The Ising ferromagnet in a field on a two-dimensional net with coordination 4 and 7, from its Lee–Yang zeros

The infinite net has sites A, B and C in each cell (r₁,r₂). The bonds are A–B, A–B(1,0), A–C, A–C(1,−1), B–B(0,1), B–C, B–C(−1,0), B–C(0,−1), C–C(0,1) and their translates, where a bare letter means cell 0. Relative to all spins up, each bond of unlike spins has weight u = e^(−2βJ) = 2/3, and each down spin z = e^(−2βh) = 1/3. Bound p = lim (ln Z)/N per site.

Bounds are rounded outwards (lower ones down, upper ones up), and the table's gaps come from the printed numbers.

By Lee and Yang all zeros lie at z = e^(iθ), so p is the mean of g(x) = ½ ln(4/9 + (1/3)x) over x = 2 − 2cos θ in [0, 4], and g's derivatives alternate in sign. The cluster expansion p = Σ bₖzᵏ gives cₖ = ⟨cos kθ⟩ = −k bₖ, and then ⟨x⟩ = 2 − 2c₁, ⟨x²⟩ = 6 − 8c₁ + 2c₂, and so on.

A cell has one site of coordination 4 and two sites of coordination 7, nine bonds, five triangles and nine four-rings. Expanding the density of down spins on Weitz's tree of self-avoiding walks gives, per cell of three sites:
3b₁ = u⁴ + 2u⁷, so c₁ = −688/6561
3b₂ = −(1/2)u⁸ + 4u⁹ − 4u¹¹ + 5u¹² − 6u¹⁴, so c₂ ≈ −0.03752
3b₃ = 2u¹¹ + (10/3)u¹² − 8u¹³ + 17u¹⁴ + 8u¹⁵ − 47u¹⁶ + 14u¹⁷ + 27u¹⁸ − 44u¹⁹ + (86/3)u²¹, so c₃ ≈ −0.03103
3b₄ = 6u¹⁴ + 2u¹⁵ + (47/4)u¹⁶ + 30u¹⁷ − 108u¹⁸ + 32u¹⁹ + 175u²⁰ − 360u²¹ − 48u²² + 502u²³ − (481/2)u²⁴ − 206u²⁵ + 370u²⁶ − 167u²⁸, so c₄ ≈ −0.02526
3b₅ = 2u¹⁵ + 3u¹⁶ + 16u¹⁷ + 4u¹⁸ + 40u¹⁹ − (264/5)u²⁰ − 68u²¹ + 371u²² − 920u²³ − 494u²⁴ + 2662u²⁵ − 1817u²⁶ − 2570u²⁷ + 5508u²⁸ − 186u²⁹ − 5186u³⁰ + 3074u³¹ + 1664u³² − 3136u³³ + (5432/5)u³⁵, so c₅ ≈ −0.02278
The next cₖ are about −0.0204, −0.0189.

For k = 0, 1, …, the moments mₖ = ⟨xᵏ⟩ begin 1, 14498/6561, then about 6.76386, 22.7577, 80.0894, 289.371. The means of (4 − x)xᵏ begin 11746/6561, then about 2.07504, 4.29774, 10.9413, 30.9872. These means, and the rules and series below, use the unrounded cₖ.

A Gauss, Radau or Lobatto rule replaces the spectrum by a few weighted nodes with the same moments up to order K, fixing none, one or both ends of x's range as nodes. The others are the roots of a polynomial that is orthogonal under the weight which vanishes at those ends. The rule integrates a Hermite interpolant of g, whose remainder has one sign, so rules with a node at 0 give lower bounds and the others upper bounds.
K = 1: Lobatto gives 0.4476 g(0) + 0.5524 g(4) ≈ −0.1815 + 0.1589, so p ≥ −0.023.
   Gauss gives g(2.210), so p ≤ 0.084.
K = 2: Radau gives 0.2781 g(0) + 0.7219 g(3.061) ≈ −0.113 + 0.138, so p ≥ 0.025.
   Radau gives 0.6302 g(1.159) + 0.3698 g(4) ≈ −0.058 + 0.106, so p ≤ 0.048.
K = 3: Lobatto gives 0.1971 g(0) + 0.51942 g(2.0712) + 0.28348 g(4) ≈ −0.07992 + 0.03285 + 0.08155, so p ≥ 0.0344.
   Gauss, from the roots of x² − 4.153x + 2.413, gives 0.4516 g(0.6985) + 0.5484 g(3.454) ≈ −0.0880 + 0.1282, so p ≤ 0.0402.
K = 4: Radau, from the roots of x² − 5.0779x + 5.2443, gives 0.1501 g(0) + 0.40122 g(1.4426) + 0.44864 g(3.635) ≈ −0.0609 − 0.0156 + 0.1132, so p ≥ 0.0367.
   Radau, from the roots of x² − 3.14903x + 1.24932, gives 0.3481 g(0.4656) + 0.42520 g(2.6835) + 0.2267 g(4) ≈ −0.0890 + 0.0621 + 0.0652, so p ≤ 0.0383.

Gaps are relative to the last row's midpoint, p ≈ 0.0375.
K | p ≥ | p ≤ | gap/p
5 | 0.03730 | 0.03773 | 1.1%
6 | 0.03746 | 0.03759 | 0.35%
7 | 0.037506 | 0.037541 | 0.093%
These rules and 7 exact moments took 1 s. Up to K = 1 the lower rules don't beat the trivial p ≥ 0. The cluster expansion begins with about 0.03495 + 0.002084 + 0.0003831 + 7.797×10⁻⁵ ≈ 0.03750. Over a range of z, until the bounds grow wide, K = 7 gives:
z | p ≥ | p ≤
1/10 | 0.010684 | 0.010685
1/4 | 0.027577 | 0.027582
1/3 | 0.037506 | 0.037541
1/2 | 0.05858 | 0.05943
3/4 | 0.086 | 0.106

The magnetization is M = ⟨(8/9)/(4/9 + (1/3)x)⟩. That function's derivatives have the opposite signs, so the K = 7 rules swap sides and give 0.91830 ≤ M ≤ 0.91886. Using only |cₖ| ≤ 1 beyond order 7 would leave a gap of 5.4×10⁻⁵ in p, 1.5 times the one in the row K = 7.